7 particles with the Coulomb repulsion 1/r in a periodic 3D cell

7 identical classical particles lie in a periodic cell of volume 7, which is a 1 : 1 : √2 box. They and their images interact by v(r) = 1/r, in a uniform neutralizing background. Enclose e₀, the least value of the energy per particle e.

Bounds, including those on the frustration, are rounded outwards (lower ones down, upper ones up). Gaps come from the printed bounds.

The edges are 1.704, 1.704, 2.41, and the wave exp(2πik·x) with indices (n₁ n₂ n₃) has k² = q/5.809, where q = 2n₁² + 2n₂² + n₃². Take Ewald's split v = s + w with s = erfc(√π r)/r, and let a hat denote the Fourier transform. Then e = b + ½ Σ s(r) + ½ Σ m ŵ(k). The first sum is over a particle's partners and images, averaged over particles, and the second over k ≠ 0, with m = |Σ exp(2πik·x)|²/49. The constant is b = [−ŝ(0) − w(0)]/2 = −1.5. Both sums are nonnegative, and a particle's own images give 2.28×10⁻⁵, so e₀ ≥ −1.5000.

A Bravais lattice fits if its reciprocal basis has integer indices with determinant ±7. The best found are:
basis | q | first three r (partners) | ½ Σ s | ½ Σ m ŵ | e, at most
(1 −1 −1) (1 0 2) (1 1 −2) | 5, 6, 8 | 0.943 (2), 1.033 (2), 1.142 (2) | 0.0374 | 0.0436 | −1.4190
(1 −1 0) (1 0 2) (2 1 −1) | 4, 6, 11 | 0.77 (2), 1.089 (2), 1.241 (2) | 0.0790 | 0.0784 | −1.3426
(1 −1 0) (1 1 −1) (1 0 3) | 4, 5, 11 | 0.77 (2), 1.089 (2), 1.241 (2) | 0.07984 | 0.08210 | −1.3380
(1 0 1) (1 −1 −2) (0 2 −1) | 3, 8, 9 | 0.843 (2), 0.878 (2), 1.061 (2) | 0.081 | 0.129 | −1.290
None of 304 numerical descents beats the first.

Following Delsarte and Yudin, move a function g(x) = Σ g_k cos(2πk·x)/7 from the first sum to the second. Both stay nonnegative if g lies below s summed over images and g_k ≥ −ŵ(k), and the bound rises by [g₀ − g(0)]/2. Linear programs find g, and Taylor bounds on boxes prove the inequality. Gaps are relative to the 0.0810 between b and the upper bound. Unused waves have g_k = 0, so their ½ Σ m ŵ is dropped, which is listed for the best trial on the same scale. The relaxed (dual) optimum can give an unused wave an impossible m ≤ −0.002, and the first with k² < 5.5 is named.
q up to | waves | lower bound | gap | dropped | violated | seconds
2 | 6 | −1.4877 | 85% | 54% | m(1 0 1) = −0.43 | 0.3
4 | 20 | −1.4718 | 65% | 54% | m(1 0 3) = −0.0064 | 0.4
6 | 36 | −1.4567 | 47% | 8.4% | m(1 0 3) = −0.0057 | 0.2
14 | 122 | −1.4367 | 22% | under 0.1% | m(3 0 0) = −0.052 | 0.4
21 | 220 | −1.4365 | 22% | under 0.1% | m(0 0 5) = −0.073 | 0.8
27 | 318 | −1.4365 | 22% | under 0.1% | m(3 2 2) = −0.0020 | 0.6
So −1.4365 ≤ e₀ ≤ −1.4190.

Some waves of the best certificate, with m averaged over those related by symmetry (uncertified; 0 means zero within the solvers' tolerance):
indices | number | q | k | ŵ | ŵ + g_k | m, relaxed | m, trial
(0 0 1) | 2 | 1 | 0.415 | 1.08 | 1.03 | 0 | 0
(1 0 0) | 4 | 2 | 0.587 | 0.313 | 0.263 | 0 | 0
(1 0 1) | 8 | 3 | 0.719 | 0.122 | 0.0811 | 0 | 0
(0 0 2) | 2 | 4 | 0.830 | 0.0531 | 0.0277 | 0 | 0
(1 1 0) | 4 | 4 | 0.830 | 0.0531 | 0.0166 | 0 | 0
(1 1 1) | 8 | 5 | 0.928 | 0.0247 | 0 | 0.16 | 0.25
(1 0 2) | 8 | 6 | 1.016 | 0.0120 | 0 | 0.047 | 0.25
(1 1 2) | 8 | 8 | 1.174 | 0.00305 | 0 | 0.86 | 0.25
(2 0 0) | 4 | 8 | 1.174 | 0.00305 | 0 | 0.87 | 0
(0 0 3) | 2 | 9 | 1.245 | 0.00158 | 0 | 0.24 | 0
(2 0 1) | 8 | 9 | 1.245 | 0.00158 | 0 | 0.076 | 0.25
(2 1 0) | 8 | 10 | 1.312 | 0.000828 | 0 | 0.047 | 0.25
(1 0 3) | 8 | 11 | 1.376 | 0.000438 | 0.0020 | 0 | 0.25
Over all waves, and from unrounded values, the trial's ½ Σ (ŵ + g_k) m is 20% of the gap, with 12% from (1 0 3), and its pairs' s − g is the rest.

The infinite bcc crystal has e = −1.4442. This cell provably frustrates it, by between 0.0077 and 0.026 per particle.